Counting the levels of NaF¹⁹⁺ under −128/9 at R = 3

An electron in ℝ³ has H = −½Δ − 11/r_A − 9/r_B in atomic units, with A and B fixed 3 apart. How many states, not counting spin, lie below E = −128/9?

Intervals for energies are rounded outwards (lower ends down, upper ends up). The percentage comes from the printed numbers.

The united atom, of charge 20, has n < 15/4 there, or 1 + 4 + 9 = 14 states. Separate atoms, each shifted by the other charge over R, have 1 + 4 = 5 on A under −101/9 and 1 on B under −95/9. The classical phase space holds 6.71. None of this is a proof.

With ξ = (r_A+r_B)/3, η = (r_B−r_A)/3 and axial angular momentum ±m, 2r_Ar_B(H + 128/9) splits into
X = −∂(ξ²−1)∂ + m²/(ξ²−1) + 64(ξ²−1) − 60ξ and Y = −∂(1−η²)∂ + m²/(1−η²) + 64(1−η²) − 6η.
Its positive prefactor keeps the number of negative directions, so each pair of eigenvalues with αᵢ + βⱼ < 0 is one level under −128/9, whose united-atom name has l = j+m and n = i+l+1. On Laguerre and Legendre series X and Y are diagonal plus squares. Dropping all squares gives αᵢ ≥ 16(2i+m+1) − m²/4 − 70.3125 and βⱼ ≥ l(l+1) − 6. Keeping the squares among the first N and L coefficients raises these floors, and setting the other coefficients to zero gives ceilings. That brackets the number of levels at each m:
N | L | m=0 | m=1 | m≥2 | states | time
0 | 0 | 0–13 | 0–9 | 0–4 | 0–39 | 1 ms
2 | 3 | 2–10 | 1–5 | 0–2 | 4–24 | 5 ms
3 | 5 | 4–8 | 1–2 | 0 | 6–12 | 6 ms
4 | 7 | 4–5 | 1–2 | 0 | 6–9 | 7 ms
5 | 9 | 5 | 1 | 0 | 7 | 9 ms

Here are the eigenvalues, each certified to a unit in its last place, and the last β with which each α has a negative sum. All of them grow with m, so the first empty m ends the list.
m = 0: α = −47.01, −18.36, 14.49, …; β = 9.36, 20.55, 37.69, 46.90, 59.56, …. −47.01 pairs up to 46.90 (1sσ to 4fσ); −18.36 pairs up to 9.36 (2sσ).
m = 1: α = −33.8, −2.9, …; β = 24.7, 35.0, …. −33.8 pairs up to 24.7 (2pπ).
m = 2: α = −20.4, …; β = 39.9, …. No sum is negative.
That makes exactly 5 + 2×(1) = 7 states.

Compared with the united atom, 4fσ has sunk below −128/9 while 3sσ, 3pσ, 3pπ, 3dπ and 3dδ have risen above −128/9. The last level in is 4fσ, in [−14.270, −14.269], and the first out is 3dπ, in [−13.780, −13.779]. Phase space was 4.1% too low.

At R = 1.5, X's last terms become 16(ξ²−1) − 30ξ, and Y's 16(1−η²) − 3η.
m = 0: α = −25.3, −12.4, 4.7, …; β = 4.3, 9.4, 15.8, 20.6, 28.4, …. −25.3 pairs up to 20.6 (1sσ to 4fσ); −12.4 pairs up to 9.4 (2sσ, 3pσ).
m = 1: α = −20.1, −4.8, …; β = 11.5, 15.5, 21.3, …. −20.1 pairs up to 15.5 (2pπ, 3dπ).
m = 2: α = −14.6, …; β = 18.4, …. No sum is negative.
That makes exactly 6 + 2×(2) = 10 states. From R = 3, the list gains 3dπ and 3pσ.

At R = 6, X's last terms become 256(ξ²−1) − 120ξ, and Y's 256(1−η²) − 12η.
m = 0: α = −90.9, −30.3, 34.4, …; β = 19.4, 42.6, 79.9, 101.5, …. −90.9 pairs up to 79.9 (1sσ to 3dσ); −30.3 pairs up to 19.4 (2sσ).
m = 1: α = −61.7, 1.0, …; β = 50.7, 73.1, …. −61.7 pairs up to 50.7 (2pπ).
m = 2: α = −32.3, …; β = 82.0, …. No sum is negative.
That makes exactly 4 + 2×(1) = 6 states. From R = 3, the list loses 4fσ.